Bounding an observable with 2-RDM conditions: two N–H σ bonds and one lone pair of the molecule CN=NN

The molecule CH₅N₃ (SMILES CN=NN, with its heavy atoms numbered from the left). Bond lengths in Å: N4–H8 1.00; N4–H9 1.01. We keep 6 electrons in 5 localized RHF/6-31G* orbitals, and freeze the other 26. Filled in the mean field: 1 = σ(N4–H9), 2 = σ(N4–H8), 3 = p(N4). Empty: 4 = σ*(N4–H8), 5 = σ*(N4–H9).

H = Σ h_pq E_pq + ½ Σ (pq|rs)(E_pq E_rs − δ_qr E_ps), where E_pq = a_p†a_q + b_p†b_q, and a and b annihilate up and down electrons. Our bounds are for this finite model, defined by these rounded integrals, with h_pq = h_qp, (pq|rs) = (qp|rs) = (rs|pq) and all others zero. All energies are in millihartree.
h11 = −3612, h22 = −3624, h33 = −3135, h44 = −2442, h55 = −2452, h12 = −222, h14 = −15, h15 = −515, h24 = −515, h25 = −18, h45 = 12
(11|11) = 778, (11|22) = 473, (11|33) = 539, (11|44) = 444, (11|55) = 686, (22|22) = 786, (22|33) = 542, (22|44) = 688, (22|55) = 450, (33|33) = 606, (33|44) = 490, (33|55) = 491, (44|44) = 671, (44|55) = 420, (55|55) = 672
(12|12) = 18, (13|13) = 49, (14|14) = 22, (15|15) = 168, (23|23) = 49, (24|24) = 168, (25|25) = 22, (34|34) = 22, (35|35) = 22, (45|45) = 19
(11|12) = 22, (11|14) = −15, (11|15) = 62, (11|24) = 119, (11|25) = 31, (11|45) = −10, (22|12) = 19, (22|14) = 32, (22|15) = 119, (22|24) = 62, (22|25) = −13, (22|45) = −9, (33|12) = 19, (33|14) = −3, (33|15) = 128, (33|24) = 128, (33|25) = −2, (33|45) = −21, (44|12) = 9, (44|14) = 26, (44|15) = 111, (44|24) = 9, (44|25) = −13, (44|45) = −11, (55|12) = 13, (55|14) = −13, (55|15) = 12, (55|24) = 113, (55|25) = 24, (55|45) = −12
(12|14) = 14, (12|15) = 15, (12|24) = 16, (12|25) = 15, (12|45) = 12, (13|23) = 26, (13|34) = 12, (13|35) = 27, (14|24) = −10, (14|25) = 11, (14|45) = 16, (15|24) = 54, (15|25) = −8, (15|45) = −13, (23|34) = 27, (23|35) = 12, (24|25) = 2, (24|45) = −13, (25|45) = 16, (34|35) = 7

We want two-sided bounds on A = m1n4, a charge correlation of σ(N4–H9) and σ*(N4–H8), in the lowest singlet. Which conditions matter for it? The variational 2-RDM (two-electron reduced density matrix) lower bound, or bootstrap, is a semidefinite program. Its unknowns are the one- and two-body moments (expectation values), and it minimizes ⟨H⟩ under conditions that the true state meets. The moments that it finds, the minimizer, need not be those of any state. They can be taken real, and averaged over spin rotations and the changes of orbitals' signs that leave H unchanged. We start with the sum rules ⟨N⟩ = 6, ⟨E_pq N⟩ = 6⟨E_pq⟩ and ⟨S²⟩ = 0, and with ⟨O†O⟩ ≥ 0 for every O that removes two electrons (the P condition), adds two (Q) or moves one (G). To bound A, we minimize ⟨A⟩ or ⟨−A⟩ instead, with the ceiling ⟨H⟩ ≤ −12621.28, which is just above the energy of CI in the configurations 22200, 20220, 02202, 11211, 11220, 11202, 22020, 22002, 02220, 22011, 20202 and 00222. We build several such CI states with the help of the exact eigenvector, and pick one with a small error. At each step we try further conditions, going on to larger ones, up to a limit, if none gains much. We shortlist them by their results, and from that list keep the cheapest that narrows the range at least half as much as the best. Tables also give the gain in the energy bound.

For orbital 1, say, α1 = a1†a1, β1 = b1†b1, α1′ = 1 − α1, n1 = E11, m1 = 2 − n1, S1 is its spin, and z1, s1 and d1 project on zero, single and double occupation. A configuration lists the number of electrons in each orbital. We compare with a trial state, here the lowest singlet eigenvector, at −12621.404. Its main configurations, with their weights rounded down, are 22200 98.3%, 20220 0.70%, 02202 0.69%, 11211 0.13%, 11220 0.02%. Numbers are computed in floating point unless they are called proved. Proved bounds are rounded outwards. Unproved energies and gains can be off by 1 in their last digit, as we round them so that they add up. Working uses the printed numbers, an expectation value given without working uses the unrounded moments, and a 0 may be a small number rounded.

The trial state has ⟨A⟩ = 0.00243. Adding λA to H, made Hermitian, would change its energy by λ⟨A⟩ − ½χλ² to second order, with χ = 0.00381 per hartree. So actual states with a small extra energy g can shift ⟨A⟩ by about √(2χg). P, Q and G bound the energy by −12622.219, which is g = 0.939 below the ceiling, and that suggests a range of ±0.00267. Diagonalizing H + λA for all λ shows that actual singlet states within that g shift it by −0.00185 and +0.00376 at most.

Step 1. The range is 0.00091 to 0.01868, a width of 0.01777. We always look at the end that is further from the trial state's value. Here that is the upper end, the minimizer of ⟨−A⟩. We show a few of the moments, rounded, in units of 10⁻⁴. We mostly pick ones that differ a lot from the trial state's, or that A or a test below depends on.
moment | meaning | trial state | minimizer
d4 | σ*(N4–H8) doubly occupied | 76 | 83
d5 | σ*(N4–H9) doubly occupied | 74 | 80
m1n4 | holes in σ(N4–H9) times electrons in σ*(N4–H8) | 24 | 187
n4n5 | electrons in σ*(N4–H8) times electrons in σ*(N4–H9) | 17 | 187
S1·S4 | spin correlation of σ(N4–H9) and σ*(N4–H8) | 3 | 12
S2·S5 | spin correlation of σ(N4–H8) and σ*(N4–H9) | 3 | 12
E42² | a pair from σ(N4–H8) to σ*(N4–H8) | −1679 | −1758
Against the trial state, the minimizer changes the terms of H that move no electrons by +3.07. Among the others, it saves most on moving a pair from σ(N4–H8) to σ*(N4–H8) (−1.34), then a pair from σ(N4–H9) to σ*(N4–H9) (−1.25), then two electrons from σ(N4–H9) and σ(N4–H8) to σ*(N4–H8) and σ*(N4–H9) (−1.08).
With K = n4 + n5 electrons excited, ⟨K(K − 1)⟩/⟨K⟩ would be 1 for double excitations alone. It is 1.02 in the trial state and 1.94 in the minimizer, whose excitations come in larger bunches.

To find the numbered tests, we scan thousands of simple inequalities at the minimizer, and pick a few that it breaks, favouring short ones with a large estimated gain.

(1) W = S4·S5 − 3 S2·S5 vanishes unless σ*(N4–H9) has an unpaired electron. If only orbital 4 has one too, W ≥ −¾, and if only 2 has, W ≥ −¾. If both have, W is −½ in the quartet and ½ ± ½√13 in the doublets. So, rounding down, W ≥ −(11/8) s5.
⟨(11/8) s5 + S4·S5 − 3 S2·S5⟩ = (11/8)(17) + (−13) − 3(12) ≈ −25.6, which is impossible. The trial state gives 7.

(2) The spin of σ(N4–H9) can couple to σ*(N4–H8) only while that holds one electron, and S1·S4 is −¾ in a singlet and ¼ in a triplet. So S1·S4 ≤ ¼ s4.
⟨¼ s4 − S1·S4⟩ = ¼(17) − 12 = −7.75, which is impossible. The trial state gives 0.9.

(3) The spin of σ*(N4–H9) can't pair fully with σ(N4–H9) and σ*(N4–H8) at once. They have spin j ≤ 1, and its product with a spin ½ is at least −(j + 1)/2. So S5·(S1 + S4) ≥ −s5.
⟨s5 + S1·S5 + S4·S5⟩ = 17 + (−12) + (−13) = −8, which is impossible. The trial state gives 0.9.

Erdahl's T1 condition is ⟨O†O + OO†⟩ ≥ 0 for any sum O of products of three annihilators. The three-body terms cancel. T2 is like T1, but for products of a creator followed by two annihilators. T2′ extends T2 by letting each of its two squares add its own single annihilators, on any of the same orbitals, to O. Three sets in braces give the orbitals for each of O's three factors. Doublet or quartet limits O to that spin. We can ask that a few orbitals have a positive reduced density matrix, with only the electron numbers and spins that the other orbitals can complete. Its higher moments are new unknowns, shared with any other condition on those orbitals. The Brillouin conditions are ⟨[H, E_pq]⟩ = 0, which holds in any eigenstate.
A condition's cost is its number of Lagrange multipliers: one for an equation or inequality, and r(r + 1)/2 for each spin block with r rows, which makes 1000 for P, Q and G.
To search for good orbitals for a type of condition, we estimate the gains of many choices for the end that we look at, solve with up to three of the most promising, and list the best for that end. Other candidates may just take the orbitals of a numbered test. In all we solve with 14 conditions, and list 9.
condition | cost | energy gain | least ⟨A⟩ | greatest ⟨A⟩ | width
(3) alone | 1 | 0.001 | 0.00091 | 0.01703 | 0.01612
(2) alone | 1 | 0.002 | 0.00091 | 0.01682 | 0.01591
Brillouin conditions | 10 | 0.000 | 0.00103 | 0.01867 | 0.01764
density matrix of {1,4} | 15 | 0.004 | 0.00091 | 0.01675 | 0.01584
(1) for every choice of orbitals | 60 | 0.012 | 0.00091 | 0.01634 | 0.01543
quartet T2 on {1,2,4,5}†{1,5}{2,5} | 78 | 0.244 | 0.00099 | 0.01158 | 0.01059
density matrix of {1,4,5} | 91 | 0.241 | 0.00101 | 0.00790 | 0.00689
doublet T1 on {1,5}{1,2,5}{1,4,5} | 105 | 0.129 | 0.00093 | 0.01082 | 0.00989
T2′ on {4,5}†{1}{4,5} | 115 | 0.046 | 0.00092 | 0.01627 | 0.01535
The Brillouin conditions close 0% of the energy gap, and 1% of the range. We keep quartet T2 on {1,2,4,5}†{1,5}{2,5}.

Step 2. We look at the upper end, the minimizer of ⟨−A⟩. The unit is now 10⁻⁵.
moment | meaning | trial state | minimizer
z3 | p(N4) empty | 38 | 72
m1n4 | holes in σ(N4–H9) times electrons in σ*(N4–H8) | 243 | 1158
n4n5 | electrons in σ*(N4–H8) times electrons in σ*(N4–H9) | 173 | 1169
S3·S4 | spin correlation of p(N4) and σ*(N4–H8) | 0 | 18
E42² | a pair from σ(N4–H8) to σ*(N4–H8) | −16786 | −17548
⟨K(K − 1)⟩/⟨K⟩ is 1.58, against 1.02 in the trial state.

(4) The spin of σ*(N4–H8) can couple to p(N4) only while that holds one electron. So S3·S4 ≤ ¼ s3.
⟨¼ s3 − S3·S4⟩ = ¼(24) − 18 = −12, which is impossible. The trial state gives 0.

(5) X = β2′ + β3′ − α3′ takes integer values, so X(X − 1) ≥ 0.
⟨½X(X − 1)⟩ = ⟨α3′ − β2′α3′ + β2′β3′ − α3′β3′⟩ = 84 − 23 + 1 − 72 = −10, which is impossible. The trial state gives 0.

Braces limit O to some orbitals. A triangle inequality says that the probabilities of an occupation pattern on three spin orbitals and of its opposite have a nonnegative sum. The stability condition is ⟨[O†, [H, O]]⟩ ≥ 0 for every combination O of the E_pq, which keeps N and S and so can't lower the energy.
We solve with 14 conditions, and list 10.
condition | cost | energy gain | least ⟨A⟩ | greatest ⟨A⟩ | width
(4) alone | 1 | 0.047 | 0.00101 | 0.01135 | 0.01034
Brillouin conditions | 10 | 0.003 | 0.00110 | 0.01151 | 0.01041
density matrix of {2,3} | 15 | 0.004 | 0.00100 | 0.01136 | 0.01036
(4) for every choice of orbitals | 20 | 0.047 | 0.00101 | 0.01135 | 0.01034
(5) for every choice of orbitals | 20 | 0.004 | 0.00100 | 0.01136 | 0.01036
quartet T2 on {2,3,4} | 45 | 0.026 | 0.00101 | 0.01122 | 0.01021
T2′ on {1,2}†{1}{4,5} | 146 | 0.028 | 0.00099 | 0.01002 | 0.00903
quartet T2 on {1,2,4}†{1,4,5}{2,4,5} | 171 | 0.442 | 0.00125 | 0.00582 | 0.00457
all triangle inequalities | 240 | 0.017 | 0.00101 | 0.01136 | 0.01035
stability condition | 325 | 0.000 | 0.00099 | 0.01158 | 0.01059
We keep quartet T2 on {1,2,4}†{1,4,5}{2,4,5}.

Step 3. We look at the upper end, the minimizer of ⟨−A⟩.
moment | meaning | trial state | minimizer
z3 | p(N4) empty | 38 | 58
m1n4 | holes in σ(N4–H9) times electrons in σ*(N4–H8) | 243 | 582
n4n5 | electrons in σ*(N4–H8) times electrons in σ*(N4–H9) | 173 | 546
S1·S3 | spin correlation of σ(N4–H9) and p(N4) | 0 | −7
E51² | a pair from σ(N4–H9) to σ*(N4–H9) | −16677 | −16916
⟨K(K − 1)⟩/⟨K⟩ is 1.22, against 1.02 in the trial state.

(6) W = S1·S3 − S3·S5 vanishes unless p(N4) has an unpaired electron. If only orbital 1 has one too, W ≥ −¾, and if only 5 has, W ≥ −¼. If both have, W is 0 in the quartet and ±½√3 in the doublets. So, rounding down, W ≥ −⅞ s3.
⟨⅞ s3 + S1·S3 − S3·S5⟩ = ⅞(1) + (−7) − 6 ≈ −12.1, which is impossible. The trial state gives 0.

(7) X = α1′ + α3′ − β3′ takes integer values, so X(X − 1) ≥ 0.
⟨½X(X − 1)⟩ = ⟨β3′ + α1′α3′ − α1′β3′ − α3′β3′⟩ = −4, which is impossible. The trial state gives 0.

We solve with 14 conditions, and list 10.
condition | cost | energy gain | least ⟨A⟩ | greatest ⟨A⟩ | width
(6) alone | 1 | 0.018 | 0.00127 | 0.00567 | 0.00440
(7) alone | 1 | 0.008 | 0.00127 | 0.00571 | 0.00444
Brillouin conditions | 10 | 0.000 | 0.00134 | 0.00578 | 0.00444
density matrix of {1,3} | 15 | 0.008 | 0.00127 | 0.00571 | 0.00444
T2 on {1,3} | 39 | 0.008 | 0.00127 | 0.00571 | 0.00444
quartet T1 | 55 | 0.000 | 0.00125 | 0.00582 | 0.00457
(6) for every choice of orbitals | 60 | 0.018 | 0.00127 | 0.00567 | 0.00440
density matrix of {3,4,5} | 91 | 0.044 | 0.00129 | 0.00493 | 0.00364
all triangle inequalities | 240 | 0.015 | 0.00127 | 0.00571 | 0.00444
stability condition | 325 | 0.000 | 0.00125 | 0.00582 | 0.00457
We keep the density matrix of {3,4,5}.

For comparison, we add whole conditions to P, Q and G in place of ours.
condition | cost | energy gap | width | width with the Brillouin conditions too
all of T1 | 875 | 0.089 | 0.00333 | 0.00318
all of T2′ | 10455 | 0.000 | 0.00207 | 0.00190

For the conditions that we kept, the Lagrange multipliers write A and −A as constants plus terms with nonnegative expectation values (sum-of-squares certificates, too long to print). Rounding them and the trial state, checking in exact arithmetic and rounding the result outwards proves 0.00128 ≤ ⟨A⟩ ≤ 0.00493.